Which orbitals give the best lower bound from a few operators: one C–H σ bond and one Zn–C σ bond of dimethylzinc with its Zn–C3 bond stretched to 2.40 Å

Dimethylzinc (C₂H₆Zn, SMILES C[Zn]C, with its heavy atoms numbered from the left), with its Zn–C3 bond stretched from 2.04 to 2.40 Å. Bond lengths in Å: C3–H9 1.09. We keep 4 electrons in 4 localized RHF/def2-SVP orbitals, and freeze the other 44. Filled in the mean field: 1 = σ(C3–H9), 2 = σ(Zn–C3). Empty: 3 = σ*(Zn–C3), 4 = σ*(C3–H9).

Let a_p and b_p remove an up and a down electron from orbital p, and E_pq = a_p†a_q + b_p†b_q. Then H = Σ h_pq E_pq + ½ Σ (pq|rs) (E_pq E_rs − δ_qr E_ps) is defined by these rounded integrals, with h_pq = h_qp and (pq|rs) = (qp|rs) = (rs|pq). Any others are set to zero. That can drop small repulsion integrals, apart from their mean field, which we add to h. With that and the rounding, this H is only a model of the active space. Energies are in millihartree.
h11 = −2028, h22 = −1597, h33 = −1101, h44 = −1173, h12 = −123, h13 = 25, h14 = −131, h23 = 302, h24 = −44, h34 = 36
(11|11) = 685, (11|22) = 370, (11|33) = 325, (11|44) = 629, (22|22) = 482, (22|33) = 404, (22|44) = 379, (33|33) = 374, (33|44) = 335, (44|44) = 630
(12|12) = 19, (13|13) = 14, (14|14) = 150, (23|23) = 106, (24|24) = 19, (34|34) = 16
(11|12) = 17, (11|14) = −6, (11|23) = −115, (11|24) = 24, (22|12) = 22, (22|13) = −16, (22|14) = 76, (22|23) = −86, (22|24) = 5, (22|34) = 2, (33|12) = 14, (33|13) = −12, (33|14) = 69, (33|23) = −58, (33|24) = 2, (33|34) = 5, (44|12) = 11, (44|13) = 2, (44|14) = −5, (44|23) = −124, (44|24) = 16, (44|34) = 6
(12|13) = −14, (12|14) = 9, (12|23) = −8, (12|24) = 15, (12|34) = −13, (13|14) = −5, (13|24) = −11, (13|34) = 12, (14|23) = −45, (14|24) = −7, (14|34) = 6, (23|34) = −4, (24|34) = −15

E₀ is the lowest energy of this finite-basis H for 4 electrons with total spin 0. ⟨H⟩ is linear in the moments γ_pq = ⟨E_pq⟩ and Γ(pq|rs) = ⟨E_pq E_rs⟩ − δ_qr γ_ps, the spin-free one- and two-electron reduced density matrices (RDMs). As H is real, we can take the state to be real, with γ_pq = γ_qp and Γ(pq|rs) = Γ(rs|pq) = Γ(qp|sr). Minimizing ⟨H⟩ over all values of the moments that meet a chosen set of necessary conditions is a semidefinite program, and gives a lower bound (the variational 2-RDM method, or bootstrap).

Our operators are the excitations E_pq, the triplet excitations M_pq = √6 b_p†a_q, the singlet pairs S_pq = b_q a_p + b_p a_q, the triplet pairs T_pq = √6 a_q a_p, the hole pairs S† and T†, and c_p = √2 a_p and c†. The square roots only clear fractions. Averaging a state over all directions of its spin leaves γ and Γ unchanged, so we always do so, for trial states too. Then γ and Γ determine the averages of our operators' products. Normal ordering gives
⟨E_pq†E_rs⟩ = δ_pr γ_qs + Γ(qp|rs)
⟨M_pq†M_rs⟩ = 3δ_pr γ_qs − Γ(qp|rs) − 2Γ(qs|rp)
⟨S_pq†S_rs⟩ = Γ(pr|qs) + Γ(ps|qr)
For holes, add 2δ_pq w_rs + 2δ_rs w_pq − δ_ps w_rq − δ_rq w_ps to each Γ(pq|rs), where w = δ − γ.

The N-representability conditions that we impose are:
- Sum rules, two for the number of electrons and one for the total spin: Σ γ_pp = 4, Σ_r Γ(pq|rr) = 3γ_pq and Σ_r Γ(pr|rq) = 0.
- Box bounds: 0 ≤ γ_pp ≤ 2, 0 ≤ Γ(pp|qq) ≤ 4, and any other γ is within ±1 and Γ within ±2.
- ⟨A†A⟩ ≥ 0 for each single operator A above.
- The square O†O has ⟨O†O⟩ ≥ 0 for every real combination O of the operators in a chosen basis, so that their moment matrix ⟨A†B⟩ is positive semidefinite. It has a block for each type of operator, and the constant 1 counts as type E. Complete blocks give the P (S, T), Q (S†, T†) and G (E, M) conditions.

This H is small enough to diagonalize, so we do that first. To make a trial state, we take the main kets of the exact lowest state, and optimize and round their amplitudes. This trial state, which we don't normalize, gives an upper bound. In its kets, pq creates the singlet pair a_p†b_q† + a_q†b_p†, and pp creates a_p†b_p†.
ψ = 200|11 22⟩ − 29|11 33⟩ − 17|22 44⟩ − 3|12 34⟩ + 3|14 23⟩ + 3|33 44⟩ + 2|11 23⟩ − 2|11 44⟩ − 2|12 33⟩ − 2|22 33⟩ − |12 44⟩
Its energy is U ≈ −4673.436, and its correlation energy, counted from its first ket, is 32. The orbitals hold 1.98, 1.96, 0.04 and 0.02 electrons. By the gap we mean U minus the lower bound, and by a gain or loss a rise or fall of the lower bound. We also solve with complete blocks beforehand, and use that bound and E₀ to judge our progress and decide when to stop.

We start with these operators in the basis:
Complete blocks: S, T, T†
The bound is then −4776.1.

A complete block is the same condition in any orbitals, but a few operators are not, and nor are the box bounds. We add up to 16 operators in these orbitals, and then start again in atom-centred orbitals that span the same space. To set that budget, we made a first run in each set of orbitals, not shown here. Each could go past 11 operators while its gap was still large, but had to stop once it had 23 or more. They added 18 and 16 respectively. We took the smallest number, but at least 11. At each step we look for single operators or small groups that would rule out the current minimizer, and shortlist them, mainly by cheap estimates that use ψ. We try each candidate by solving again, and keep the one that raises the bound most per operator. Those that we show or work through are picked afterwards: the winner, and a sample that favours large gains and violations. Choices are made before rounding, and ties or very near ties are broken arbitrarily. Gains, losses and computed bounds follow from the rounded gaps, so a very small gain or loss shows as zero. Moments, matrix entries, weights and other diagnostics are each rounded from unrounded values, so they can disagree in the last digits, or show as zero when small. Numbers are computed in floating point unless they are called proved. Proved bounds are rounded outwards, and the windows between them come from the printed numbers, as do percentages. By the minimizer we mean the optimal moments, taken near their analytic centre if they aren't unique.

The dual solution is a certificate: it writes ⟨H⟩ as the bound plus nonnegative terms, such as weighted squares. A term's slack is its value in ψ, so the slacks add up to the gap and show where the bound, or ψ, falls short. In a tight certificate, an operator's square can therefore have a large weight only if the operator nearly annihilates ψ. A certificate's split into squares isn't unique, so squares that we quote in different places can come from different splits.

Step 1. The gap is 102.7. We try 22 candidates, and show 7.
Slack in each block or other part of the certificate, leaving out any that rounds to zero: single operators 3, S 75, T 13, T† 12.
Terms with most slack, taking at most one from each block: the square of S44 + 0.55 S11 − 0.48 S14 + 0.4 S22 + … with weight 31 has 40; the square of T34 − 0.51 T14 + 0.2 T12 − 0.1 T23 + … with weight 41 has 8.
(a) The minimizer has Γ(12|12) = −1.88 (0.00 in ψ; coefficient 19 in ⟨H⟩, counting every term with this moment), γ11 = 1.94, γ22 = 1.92, Γ(11|11) = 1.92 and Γ(22|22) = 1.85. For O = S11† + S22†,
⟨O†O⟩ = [4 − 4γ11 + 2Γ(11|11)] + [4 − 4γ22 + 2Γ(22|22)] + 4Γ(12|12) = 0.08 + 0.02 − 7.52 = −7.42, against 0.13 in ψ.
Adding S11† and S22† gains 30.8.
(b) The minimizer has Γ(12|21) = −1.88. For O = E12 + E21,
⟨O†O⟩ = [γ22 + Γ(12|21)] + [γ11 + Γ(12|21)] + 2Γ(12|12) = 0.04 + 0.06 − 3.76 = −3.66, against 0.07 in ψ.
Adding E12 and E21 gains 29.9.
(c) The minimizer has Γ(11|22) = 3.82. For O = M12 − M21,
⟨O†O⟩ = [3γ22 − 2Γ(11|22) − Γ(12|21)] + [3γ11 − 2Γ(11|22) − Γ(12|21)] + 6Γ(12|12) = 0.00 + 0.06 − 11.28 = −11.22, against 0.2 in ψ.
Adding M12 and M21 gains 31.0.
Gains from other candidates: E12, E21 and E22 → 33.4; M11 and M12 → 7.1; M14 and M21 → 7.7; S11† and S24† → 7.7.
We keep M12 and M21. Since M21 puts an electron into the nearly full σ(Zn–C3), it nearly annihilates ψ, and its square averages to only 0.12 there. The new certificate has M21 in the square of M12 − 0.05 M21, with weight 62, and its cross terms with M21 supply 18 of the coefficient 19 of Γ(12|12) in ⟨H⟩.

If a square averages to −v at the minimizer, forcing it up to zero should raise the bound by about kv²/2, where k is its stiffness. A new operator often gains more than that, since it allows other squares too. One extra solve gives the stiffness of every square: 1/k = gᵀ(∇²Φ)⁻¹g, where g is the gradient of that average with respect to the independent moments, and Φ = −μ Σ log det is the interior-point solver's barrier, summed over the blocks and scalar inequalities, at the central path's point with μ = gap/200. These estimates can be a poor guide, so we leave them out of a step's table, or its set of worked examples, if that has an estimate far above the gap.

Step 2. The gap is 71.7. We try 23 candidates, and show 11.
Slack by part: M 3, S 45, T 12, T† 12.
(a) The minimizer has Γ(12|22) = −0.86 (0.00 in ψ; coefficient 44 in ⟨H⟩), γ11 = 1.92, γ12 = 0.03, γ22 = 1.92, Γ(11|22) = 3.80, Γ(12|21) = −1.86 and Γ(22|22) = 1.83. For O = M21 − M22,
⟨O†O⟩ = [3γ11 − 2Γ(11|22) − Γ(12|21)] + [3γ22 − 3Γ(22|22)] − 2[3γ12 − 3Γ(12|22)] = 0.02 + 0.27 − 5.34 = −5.05, against 0.12 in ψ.
Adding M22 would give the enlarged matrix the lowest eigenvalue −3.6, whose eigenvector's square has stiffness 2.1, which suggests a gain of 14. It gains 6.0.
(b) The minimizer has Γ(11|12) = 0.92 (0.00 in ψ; coefficient 34 in ⟨H⟩) and Γ(11|11) = 1.90. For O = S11† − S12†,
⟨O†O⟩ = [4 − 4γ11 + 2Γ(11|11)] + [2 − γ11 − γ22 + Γ(11|22) + Γ(12|21)] − 2[2Γ(11|12) − 2γ12] = 0.12 + 0.10 − 3.56 = −3.34, against 0.04 in ψ.
Adding S11† and S12† would give eigenvalue −1.7 and stiffness 9.3, so we expect 13. They gain 6.0.
(c) For O = E12 − 0.7 E11 + 0.7 E22,
⟨O†O⟩ = [γ22 + Γ(12|21)] + 0.49[γ11 + Γ(11|11)] + 0.49[γ22 + Γ(22|22)] − 1.4[γ12 + Γ(11|12)] + 1.4Γ(12|22) − 0.98Γ(11|22) = 0.06 + 1.87 + 1.84 − 1.33 − 1.20 − 3.72 = −2.48, against 0.06 in ψ.
Adding E11, E12 and E22 would give eigenvalue −1.3 and stiffness 19, so we expect 16. They gain 6.8.
Gains from other candidates: M11 → 6.1; M23 → 3.7; M24 → 10.5; M33 → 1.7; M41 → 3.7; S11†, S12† and S22† → 6.0; S12† and S22† → 5.8; S12† and S24† → 10.5.
We keep M24, which moves an electron from σ*(C3–H9) to σ(Zn–C3) and flips its spin. Since M24 takes an electron from the nearly empty σ*(C3–H9), it nearly annihilates ψ, and its square averages to only 0.0073 there. The new certificate has M24 in the square of M24 − 0.97 M21 − 0.05 M12, with weight 23, and its cross terms with M24 supply 91 of the coefficient 152 of Γ(14|22) in ⟨H⟩.

Step 3. The gap is 61.2. We try 22 candidates, and show 8.
Terms with most slack: the square of S44 − 0.66 S14 + 0.51 S13 − 0.37 S23 + … with weight 52 has 18; the square of T34 − 0.19 T24 + 0.17 T12 − 0.14 T13 + … with weight 50 has 7; the square of T12† + 0.19 T13† + 0.17 T34† + 0.14 T24† + … with weight 50 has 7.
(a) The minimizer has Γ(12|23) = 0.14 (0.00 in ψ; coefficient −16 in ⟨H⟩) and Γ(13|22) = 0.07 (0.00 in ψ; coefficient −32 in ⟨H⟩). For A = S23† and B = S12†,
⟨A†A⟩ = 2 − γ22 − γ33 + Γ(22|33) + Γ(23|32) = 0.03
⟨A†B⟩ = −γ13 + Γ(12|23) + Γ(13|22) = 0.25, ⟨B†B⟩ = 2 − γ11 − γ22 + Γ(11|22) + Γ(12|21) = 0.07
So O = A − 0.9B has ⟨O†O⟩ = −0.36, against 0.009 in ψ.
Adding S12† and S23† would give eigenvalue −0.20 and stiffness 220, so we expect 4.4. They gain 4.3.
(b) The minimizer has Γ(11|12) = 0.79 (0.00 in ψ; coefficient 34 in ⟨H⟩), γ11 = 1.94, γ12 = 0.02, γ22 = 1.89, Γ(11|11) = 1.91, Γ(11|22) = 3.76 and Γ(12|21) = −1.86. For O = M11 + M12,
⟨O†O⟩ = [3γ11 − 3Γ(11|11)] + [3γ22 − 2Γ(11|22) − Γ(12|21)] + 2[3γ12 − 3Γ(11|12)] = 0.09 + 0.01 − 4.62 = −4.52, against 0.06 in ψ.
Adding M11 would give eigenvalue −3.2 and stiffness 1.4, so we expect 7.2. It gains 6.0.
(c) The minimizer has Γ(14|23) = 0.58 (0.09 in ψ; coefficient −90 in ⟨H⟩). For A = E14, B = E23, C = E32 and D = E41,
⟨A†A⟩ = γ44 + Γ(14|41) = 0.05
⟨A†B⟩ = Γ(14|32) = 0.04, ⟨B†B⟩ = γ33 + Γ(23|32) = 0.12
⟨A†C⟩ = Γ(14|23) = 0.58, ⟨B†C⟩ = Γ(23|23) = −0.38, ⟨C†C⟩ = γ22 + Γ(23|32) = 1.89
⟨A†D⟩ = Γ(14|14) = −0.34, ⟨B†D⟩ = Γ(14|23) = 0.58, ⟨C†D⟩ = Γ(14|32) = 0.04, ⟨D†D⟩ = γ11 + Γ(14|41) = 1.93
So O = A − 0.9B − 0.4C + 0.4D has ⟨O†O⟩ = −0.75, against 0.25 in ψ.
Adding E14, E23, E32 and E41 would give eigenvalue −0.36 and stiffness 340, so we expect 22. They gain 29.3.
Gains from other candidates: E11, E12 and E22 → 3.2; M14 → 3.8; M22 → 5.1; M32 → 0.9; S11† and S12† → 3.2.
We keep E14, E23, E32 and E41. To see why E14 and E41 go together, note that E14|22 44⟩ = E41|11 22⟩. These kets have amplitudes −17 and 200 in ψ, so they cancel in E14 + 0.085 E41. Its square averages to 0.0040 in ψ, against 0.018 for E14 alone. The new certificate has E41 in the square of E14 − 0.17 E23 + 0.13 E41 − 0.09 E32, with weight 287, and its cross terms with E41 supply 75 of the coefficient 150 of Γ(14|14) in ⟨H⟩.

Step 4. The gap is 31.9. We try 32 candidates, and show 8.
Terms with most slack: the square of S13 − 0.84 S14 − 0.36 S12 + 0.32 S44 + … with weight 32 has 14.
(a) The minimizer has Γ(11|12) = 0.63 (0.00 in ψ; coefficient 34 in ⟨H⟩), Γ(12|22) = −0.61 (0.00 in ψ; coefficient 44 in ⟨H⟩), γ11 = 1.96, γ12 = 0.01, γ22 = 1.91, Γ(11|11) = 1.93, Γ(11|22) = 3.80, Γ(12|21) = −1.86 and Γ(22|22) = 1.88. For O = E12 − 0.7 E11 + 0.7 E22,
⟨O†O⟩ = [γ22 + Γ(12|21)] + 0.49[γ11 + Γ(11|11)] + 0.49[γ22 + Γ(22|22)] − 1.4[γ12 + Γ(11|12)] + 1.4Γ(12|22) − 0.98Γ(11|22) = 0.05 + 1.91 + 1.86 − 0.90 − 0.85 − 3.72 = −1.65, against 0.06 in ψ.
Adding E11, E12 and E22 would give eigenvalue −0.86 and stiffness 8.1, so we expect 3.0. They gain 16.2, and separately they gain 0.3, 2.9 and 0.3.
(b) The minimizer has Γ(11|12) = 0.63 (0.00 in ψ; coefficient 34 in ⟨H⟩) and Γ(12|22) = −0.61 (0.00 in ψ; coefficient 44 in ⟨H⟩). For A = S12†, B = S11† and C = S22†,
⟨A†A⟩ = 2 − γ11 − γ22 + Γ(11|22) + Γ(12|21) = 0.06
⟨A†B⟩ = −2γ12 + 2Γ(11|12) = 1.22, ⟨B†B⟩ = 4 − 4γ11 + 2Γ(11|11) = 0
⟨A†C⟩ = −2γ12 + 2Γ(12|22) = −1.25, ⟨B†C⟩ = 2Γ(12|12) = −0.01, ⟨C†C⟩ = 4 − 4γ22 + 2Γ(22|22) = 0.12
So O = A − 0.7B + 0.7C has ⟨O†O⟩ = −3.3, against 0.05 in ψ.
Adding S11†, S12† and S22† would give eigenvalue −1.7 and stiffness 2.0, so we expect 2.9. They gain 2.0.
Gains from other candidates: E12 and E22 → 3.9; M11 → 4.1; M13 → 4.5; M22 → 3.4; S11† and S12† → 1.9; S11† and S44† → 1.2.
We keep E11, E12 and E22. Note that E22|11 22⟩ = E11|11 22⟩. So this ket of ψ is annihilated by E22 − E11. Its square averages to 0.11 in ψ, against 3.9 for E22 alone. The new certificate has E11 in the square of E14 + 0.42 E23 − 0.32 E11 + 0.31 E22 + …, with weight 124, and its cross terms with E11 supply −78 of the coefficient −262 of γ14 in ⟨H⟩.

In tables, O combines the new operators, and perhaps some already in the basis, so that its square has a negative average at the minimizer.

Steps 5 to 10, showing only what we keep:
step | gap | add | O | ⟨O†O⟩ | in ψ | gain
5 | 15.68 | E13 | E13 + 0.6 E11 − 0.6 E22 | −0.24 | 0.041 | 4.06
6 | 11.62 | E33 | E11 − E22 + 0.7 E12 − 0.7 E33 | −0.078 | 0.050 | 2.17
7 | 9.45 | E21 | E13 − 0.8 E21 | −0.17 | 0.030 | 2.58
8 | 6.87 | 1 | E22 + 0.8 E33 − 0.55 E11 − 0.9 | −0.011 | 0.014 | 1.16
9 | 5.71 | E24 | E24 + 0.5 E11 − 0.5 E22 − 0.3 E33 | −0.0087 | 0.012 | 0.28
10 | 5.43 | E31 | E13 − 0.9 E24 − 0.2 E21 + 0.07 E31 | −0.0068 | 0.010 | 0.30

With 16 operators added, the bound is −4678.57 and the gap is 5.13.

The sum-of-squares certificate for the conditions that we chose, rounded to rational numbers and verified in exact arithmetic, proves E₀ ≥ −4678.57. These are some of its main squares:
weight | operator | slack
298 | E14 + 0.22 E22 + 0.18 E33 − 0.35 + … | 0.4
172 | E23 + 0.22 E33 + 0.2 E22 − 0.37 + … | 0.1
100 | E22 + 0.89 E33 − 0.17 E11 − 1.66 + … | 0.3
The sum E22 + E33 counts the electrons in σ(Zn–C3) and σ*(Zn–C3) together, and that number fluctuates much less than its parts: its variance is 0.0010 in ψ, against 0.084 for E22 alone.

With the trial state, we have proved −4678.57 ≤ E₀ ≤ −4673.43, a window of 5.14, or 16% of ψ's correlation energy. Our earlier diagonalization gave E₀ ≈ −4673.60, so the lower bound is off by 4.97 and the upper by 0.17.

Now take atom-centred orbitals. In terms of the first set of orbitals χ, they are:
1 = sp(C3→H9) ≈ 0.74χ1 + 0.68χ4
2 = s(H9) ≈ 0.68χ1 − 0.74χ4
3 = sp(Zn→C3) ≈ 0.62χ2 + 0.79χ3
4 = sp(C3→Zn) ≈ 0.79χ2 − 0.62χ3
The integrals are rounded afresh, so E₀ may change a little:
h11 = −1766, h22 = −1432, h33 = −999, h44 = −1700, h12 = −416, h13 = −44, h14 = −120, h23 = −40, h24 = −34, h34 = −171
(11|11) = 784, (11|22) = 494, (11|33) = 259, (11|44) = 589, (22|22) = 801, (22|33) = 204, (22|44) = 357, (33|33) = 370, (33|44) = 308, (44|44) = 676
(12|12) = 16, (13|13) = 3, (14|14) = 57, (24|24) = 6, (34|34) = 11
(11|12) = 2, (11|13) = 19, (11|14) = 19, (11|23) = −3, (11|24) = 10, (11|34) = −13, (22|12) = 26, (22|13) = 16, (22|14) = 16, (22|23) = −4, (22|24) = −16, (33|12) = −3, (33|13) = −2, (33|14) = 12, (33|23) = −4, (33|24) = 9, (33|34) = 18, (44|12) = −19, (44|13) = 9, (44|14) = 23, (44|23) = −3, (44|24) = 22
(12|14) = 6, (12|24) = −3, (12|34) = 2, (13|14) = −3, (14|24) = −3, (14|34) = 3

As before, we first diagonalize H, solve with complete blocks, and make a trial state:
ψ = 100|12 34⟩ + 97|12 44⟩ + 92|11 34⟩ + 83|11 44⟩ + 80|22 44⟩ + 72|22 34⟩ + 56|11 33⟩ + 52|12 33⟩ + 34|22 33⟩ + 5|14 23⟩ − 3|11 22⟩ − 3|33 44⟩ − 2|14 22⟩ − 2|14 33⟩ − 2|23 44⟩ − 2|24 33⟩
Its energy is U ≈ −4674.076, and its correlation energy, counted from the determinant of its most occupied natural orbitals, is 33. The orbitals hold 1.08, 0.92, 0.79 and 1.21 electrons.

With the same starting basis, the bound is −5054.

Steps 1 to 3, showing only what we keep:
step | gap | add | O | ⟨O†O⟩ | in ψ | gain
1 | 380 | S12†, S22† | S12† + S22† | −4.0 | 0.01 | 273
2 | 107.4 | S11†, S44† | S11† + 0.8 S12† + 0.8 S44† | −3.2 | 0.22 | 57.0
3 | 50.4 | S14†, S24† | S14† − S22† + S24† − 0.9 S12† | −3.1 | 0.03 | 9.0

Step 4. The gap is 41.4. We try 20 candidates, and show 7.
Slack by part: S 17.8, S† 3.7, T 9.9, T† 10.0.
Terms with most slack: the square of T23 + 0.96 T14 − 0.73 T24 − 0.72 T13 + … with weight 19 has 6; the square of T14† + 0.96 T23† + 0.73 T13† + 0.72 T24† + … with weight 19 has 6; the square of S14 − 0.75 S13 − 0.37 S23 + 0.2 S44 + … with weight 75 has 5.
The off-diagonal moments that lower the minimizer's energy most, relative to ψ, are Γ(14|14) = −0.034 (−0.008 in ψ; coefficient 57 in ⟨H⟩), γ23 = 0.025 (0.007 in ψ; coefficient −80 in ⟨H⟩) and Γ(12|22) = 0.412 (0.439 in ψ; coefficient 52 in ⟨H⟩).
add | lowest eigenvector of the enlarged matrix | eigenvalue −v | eigenvector's square in ψ | k | kv²/2 | gain
E12, E22, E34, E44 | 0.7 E22 − 0.6 E44 + 0.4 E12 − 0.2 E34 | −0.17 | 0.068 | 930 | 13 | 19.6
M13, M23, M34, M43 | 0.7 M43 + 0.6 M13 + 0.4 M23 + 0.4 M34 | −0.086 | 0.035 | 220 | 0.8 | 0.9
M33, M34 | 0.8 M34 − 0.6 M33 | −0.069 | 0.029 | 560 | 1.3 | 1.5
S13† | 0.5 S24† − 0.5 S11† − 0.5 S13† − 0.5 S12† + … | −0.037 | 0.022 | 170 | 0.1 | 0.8
S23† | 0.5 S22† − 0.5 S14† + 0.5 S12† + 0.5 S23† + … | −0.033 | 0.021 | 260 | 0.1 | 1.6
S33† | 0.7 S44† + 0.5 S14† − 0.3 S33† + 0.3 S24† + … | −0.072 | 0.010 | 550 | 1.4 | 1.8
S34† | 0.8 S44† + 0.4 S11† + 0.3 S34† − 0.3 S22† + … | −0.10 | 0.011 | 270 | 1.4 | 2.5
We keep E12, E22, E34 and E44.

Step 5. The gap is 21.77. We try 23 candidates, and show 11.
Terms with most slack: the square of E44 − 0.98 E22 − 0.71 E12 + 0.4 E34 with weight 85 has 6; the square of S33 + 0.98 S11 − 0.83 S34 − 0.69 S12 + … with weight 31 has 3.8.
(a) The minimizer has Γ(33|44) = 0.711 (0.61 in ψ), Γ(34|43) = 0.673 (0.61 in ψ; coefficient 11 in ⟨H⟩), γ33 = 0.798, γ34 = 0.904, γ44 = 1.21, Γ(34|44) = 0.608 and Γ(44|44) = 0.54. For O = M43 − 0.4 M44,
⟨O†O⟩ = [3γ33 − 2Γ(33|44) − Γ(34|43)] + 0.16[3γ44 − 3Γ(44|44)] − 0.8[3γ34 − 3Γ(34|44)] = 0.299 + 0.322 − 0.710 = −0.089, against 0.043 in ψ.
Adding M43 and M44 would give eigenvalue −0.077 and stiffness 930, so we expect 2.8. They gain 1.84.
(b) The minimizer has Γ(33|44) = 0.71 (0.61 in ψ) and Γ(33|33) = 0.11 (0.18 in ψ). For A = E33, B = E44, C = E43 and D = E34,
⟨A†A⟩ = γ33 + Γ(33|33) = 0.91
⟨A†B⟩ = Γ(33|44) = 0.711, ⟨B†B⟩ = γ44 + Γ(44|44) = 1.75
⟨A†C⟩ = Γ(33|34) = 0.268, ⟨B†C⟩ = γ34 + Γ(34|44) = 1.512, ⟨C†C⟩ = γ33 + Γ(34|43) = 1.47
⟨A†D⟩ = γ34 + Γ(33|34) = 1.17, ⟨B†D⟩ = Γ(34|44) = 0.61, ⟨C†D⟩ = Γ(34|34) = 0.23, ⟨D†D⟩ = γ44 + Γ(34|43) = 1.89
So O = A − B + 0.9C − 0.4D has ⟨O†O⟩ = −0.12, against 0.051 in ψ.
Adding E33 and E43 would give eigenvalue −0.062 and stiffness 1900, so we expect 3.7. They gain 6.55, and separately they gain 0.03 and 2.80.
(c) The minimizer has Γ(33|34) = 0.268 (0.33 in ψ; coefficient 36 in ⟨H⟩), γ44 = 1.213 and Γ(33|33) = 0.109. For O = M34 − 0.9 M33,
⟨O†O⟩ = [3γ44 − 2Γ(33|44) − Γ(34|43)] + 0.81[3γ33 − 3Γ(33|33)] − 1.8[3γ34 − 3Γ(33|34)] = 1.54 + 1.67 − 3.43 = −0.22, against 0.026 in ψ.
Adding M33 and M34 would give eigenvalue −0.12 and stiffness 530, so we expect 3.8. They gain 3.80.
Gains from other candidates: E23 → 0.26; E31 → 0.26; E43 → 2.80; S13† → 2.47; S23† → 1.81; S33† → 1.48; S33† and S34† → 3.88; S34† → 1.15.
We keep E33 and E43. The operator E43 − 0.8 E44 takes an electron from the antibonding combination of sp(Zn→C3) and sp(C3→Zn), φ3 − 0.8φ4 (where φ_p is orbital p), which holds only 0.04 electrons. So its square averages to only 0.10 in ψ, against 1.4 for E43 alone. The new certificate has E43 in the square of E44 − 0.66 E43 − 0.53 E33 − 0.44 E22 + …, with weight 90, and its cross terms with E43 supply −119 of the coefficient −342 of γ34 in ⟨H⟩.

Step 6. The gap is 15.22. We try 22 candidates, and show 9.
Slack by part: E 2.9, S 8.7, S† 2.0, T 0.8, T† 0.8.
(a) The minimizer has Γ(13|43) = 0.11 (0.01 in ψ; coefficient 0 in ⟨H⟩) and Γ(23|43) = 0.12 (0.01 in ψ; coefficient 0 in ⟨H⟩). For A = S14†, B = S24†, C = S44† and D = S33†,
⟨A†A⟩ = 2 − γ11 − γ44 + Γ(11|44) + Γ(14|41) = 0.30
⟨A†B⟩ = −γ12 + Γ(12|44) + Γ(14|42) = −0.38, ⟨B†B⟩ = 2 − γ22 − γ44 + Γ(22|44) + Γ(24|42) = 0.48
⟨A†C⟩ = −2γ14 + 2Γ(14|44) = −0.02, ⟨B†C⟩ = −2γ24 + 2Γ(24|44) = −0.02, ⟨C†C⟩ = 4 − 4γ44 + 2Γ(44|44) = 0.34
⟨A†D⟩ = 2Γ(13|43) = 0.22, ⟨B†D⟩ = 2Γ(23|43) = 0.23, ⟨C†D⟩ = 2Γ(34|34) = 0.51, ⟨D†D⟩ = 4 − 4γ33 + 2Γ(33|33) = 1.14
So O = A + 0.8B + 0.7C − 0.6D has ⟨O†O⟩ = −0.39, against 0.061 in ψ.
Adding S33† would give eigenvalue −0.16 and stiffness 440, so we expect 5.6. It gains 3.33.
(b) The minimizer has γ13 = 0.04 (0.00 in ψ; coefficient −88 in ⟨H⟩) and Γ(11|13) = −0.04 (0.00 in ψ; coefficient 38 in ⟨H⟩). For A = S11†, B = S12† and C = S13†,
⟨A†A⟩ = 4 − 4γ11 + 2Γ(11|11) = 0.64
⟨A†B⟩ = −2γ12 + 2Γ(11|12) = −0.874, ⟨B†B⟩ = 2 − γ11 − γ22 + Γ(11|22) + Γ(12|21) = 1.21
⟨A†C⟩ = −2γ13 + 2Γ(11|13) = −0.16, ⟨B†C⟩ = −γ23 + Γ(11|23) + Γ(12|31) = −0.14, ⟨C†C⟩ = 2 − γ11 − γ33 + Γ(11|33) + Γ(13|31) = 0.60
So O = A + 0.7B + 0.4C has ⟨O†O⟩ = −0.10, against 0.11 in ψ.
Adding S13† would give eigenvalue −0.17 and stiffness 110, so we expect 1.6. It gains 3.23.
Gains from other candidates: E13 → 1.55; E13 and E23 → 2.41; E31 and E41 → 2.19; E42 → 0.94; S13† and S23† → 5.37; S33† and S34† → 6.17; S34† → 0.38.
We keep S33†, which puts a singlet pair into sp(Zn→C3).

Steps 7 and 8, showing only what we keep:
step | gap | add | O | ⟨O†O⟩ | in ψ | gain
7 | 11.89 | S34† | S34† + 0.8 S44† + 0.7 S33† | −0.14 | 0.021 | 2.84
8 | 9.05 | E11, E21 | E11 − 0.8 E22 − 0.7 E12 + 0.7 E21 − 0.34 E33 | −0.058 | 0.025 | 4.42

With 16 operators added, the bound is −4678.71 and the gap is 4.63.

The sum-of-squares certificate for the conditions that we chose, rounded to rational numbers and verified in exact arithmetic, proves E₀ ≥ −4678.71. These are some of its main squares:
weight | operator | slack
142 | E22 + 0.81 E12 − 0.78 E11 − 0.64 E21 + … | 0.19
76 | S12 − 0.77 S22 − 0.48 S11 − 0.09 S44 + … | 0.33
65 | S12† + 0.69 S22† + 0.51 S11† + 0.08 S44† + … | 0.21
The operator E22 − 0.9 E21 takes an electron from the antibonding combination of s(H9) and sp(C3→H9), φ2 − 0.9φ1, which holds only 0.018 electrons. So its square averages to only 0.045 in ψ, against 1.3 for E22 alone.

With the trial state, we have proved −4678.71 ≤ E₀ ≤ −4674.07, a window of 4.64, or 14% of ψ's correlation energy. Our earlier diagonalization gave E₀ ≈ −4674.20, so the lower bound is off by 4.51 and the upper by 0.13.

Each set of orbitals has its own trial state, and complete blocks would leave them gaps of 1.067 and 1.088. So to compare them, we give how far each gap is above that:
operators added, at most | localized orbitals | atom-centred orbitals
0 | 101.6 | 379
3 | 60.1 | 106.3
6 | 60.1 | 40.3
10 | 14.61 | 20.68
13 | 5.80 | 10.80
16 | 4.06 | 3.54